A lower bound worked in full for chlorine nitrate (NClO₃), (4e, 3o)

The model geometry is planar Cs, with these bond lengths in Å: Cl–O1 1.69; N–O1 1.44; N–O2 1.17; N–O3 1.17. Angles: O2–N–O1 110°, O3–N–O1 116°, Cl–O1–N 116°. Dihedral: O2–N–O1–Cl 180°. H is the Coulomb Hamiltonian of 4 electrons in the 3 natural orbitals of a ¹A′ CASSCF/cc-pVDZ solution, with 22 inner orbitals (19 a′, 3 a″) kept full.

Orbitals (Cs labels; main atomic weights):
1 (a″): π(N–O2, N–O3); N 2p 53%, O3 2p 24%
2 (a″): nonbonding π; O2 2p 51%, O3 2p 48%
3 (a″): π*(N–O2, N–O3); N 2p 43%, O2 2p 26%

With E_pq = Σ_σ a†_pσ a_qσ, and leaving out the constant energy of the nuclei and inner orbitals, H = Σ h_pq E_pq + ½ Σ (pq|rs)(E_pq E_rs − δ_qr E_ps). The integrals below, rounded to whole millihartrees (mEh), define this finite model, whose lower bounds say nothing about the continuum. Those not related to them by permutation symmetry are zero.
h₁₁ = −2084, h₂₂ = −1792, h₃₃ = −1565, h₁₂ = −4, h₁₃ = 37
(11|11) = 529, (22|22) = 514, (33|33) = 540, (11|22) = 453, (11|33) = 516, (22|33) = 493
(12|12) = 138, (13|13) = 125, (23|23) = 174
(11|12) = −4, (11|13) = −59, (11|23) = −8, (12|13) = −6, (12|22) = 5, (12|23) = 146, (12|33) = 3, (13|22) = 70, (13|33) = −10, (22|23) = 9, (23|33) = 2

Enclose its lowest singlet energy E by a trial state and a certificate short enough to check.

Energy bounds are rounded outwards (lower ones down, upper ones up), and floors on eigenvalues are rounded down. Gaps come from the printed energies.

The determinant Φ with occupations |220⟩ has E₀ = 2h₁₁ + 2h₂₂ + (11|11) + (22|22) + 4(11|22) − 2(12|12) = −5173. These orthogonal functions have its spin:
E₃₂²Φ/2, with coupling to Φ (23|23) = 174, lies −2h₂₂ + 2h₃₃ − (22|22) + (33|33) − 4(11|22) + 4(11|33) + 2(12|12) − 2(13|13) = 758 above it
E₃₁²Φ/2, with coupling to Φ (13|13) = 125, lies −2h₁₁ + 2h₃₃ − (11|11) + (33|33) − 4(11|22) + 4(22|33) + 2(12|12) − 2(23|23) = 1137 above it
On Φ and these, H − E₀ has the lower triangle [0; 174, 758; 125, 138, 1137]. The coefficients 1, −0.2, −0.08 give E ≤ −5173 − 47.5872/1.0464 ≤ −5218.47. Full CI, which is numerically exact, gives E ≤ −5218.488, so the correlation energy E₀ − E is 45.488 mEh.

On 4 electrons, H is a sum over pairs of K = (h + h′)/3 + v, where h and h′ act on the pair's two electrons and v is their repulsion. A singlet has on average 3 singlet and 3 triplet pairs. Each costs at least K's lowest eigenvalue for its spin (the D condition). The normalized pair 11 has 2×(−2084)/3 + 529 = −860.3, and 12 has (−2084 − 1792)/3 + 453 ± 138. Here are K's blocks, as rounded lower triangles, each with a floor on its eigenvalues that was proved by exact elimination.
Singlet 11, 12, 13, 22, 23, 33: [−860.3; −7.5, −701.0; −66.0, −14.0, −575.3; 138.0, 5.2, 206.5, −680.7; −8.5, 228.3, 1.7, 12.7, −452.0; 125.0, 0, 3.3, 174.0, 2.8, −503.3] ≥ −1002.2
Triplet 12, 13, 23: [−977.0; −2.0, −825.3; 63.7, 1.7, −800.0] ≥ −997.6
So E ≥ −3×1002.2 − 3×997.6 = −5999.4, a gap of 1717% of the correlation energy.

Holes give the Q condition. The full shell has the Fock elements F₁₁ = −2084 + 529 + 2×453 − 138 + 2×516 − 125 = 120, F₂₂ = −1792 + 514 + 2×453 − 138 + 2×493 − 174 = 302, F₃₃ = −1565 + 540 + 2×516 − 125 + 2×493 − 174 = 694, F₁₂ = 3, F₁₃ = −38 and F₂₃ = 1, and the energy tr(h + F) = −4325. Its 2 holes have −F for h and the same repulsion, and form one singlet pair.
Singlet 11, 12, 13, 22, 23, 33: [289.00; −9.90, 169.00; −29.70, −15.00, −173.00; 138.00, 2.83, 206.48, −90.00; −8.49, 254.00, 0, 11.31, −329.00; 125.00, 0, 39.60, 174.00, 1.41, −848.00] ≥ −893.49
So E ≥ −4325 − 893.49 = −5218.49, which is exact but for rounding, since any state of one pair is allowed.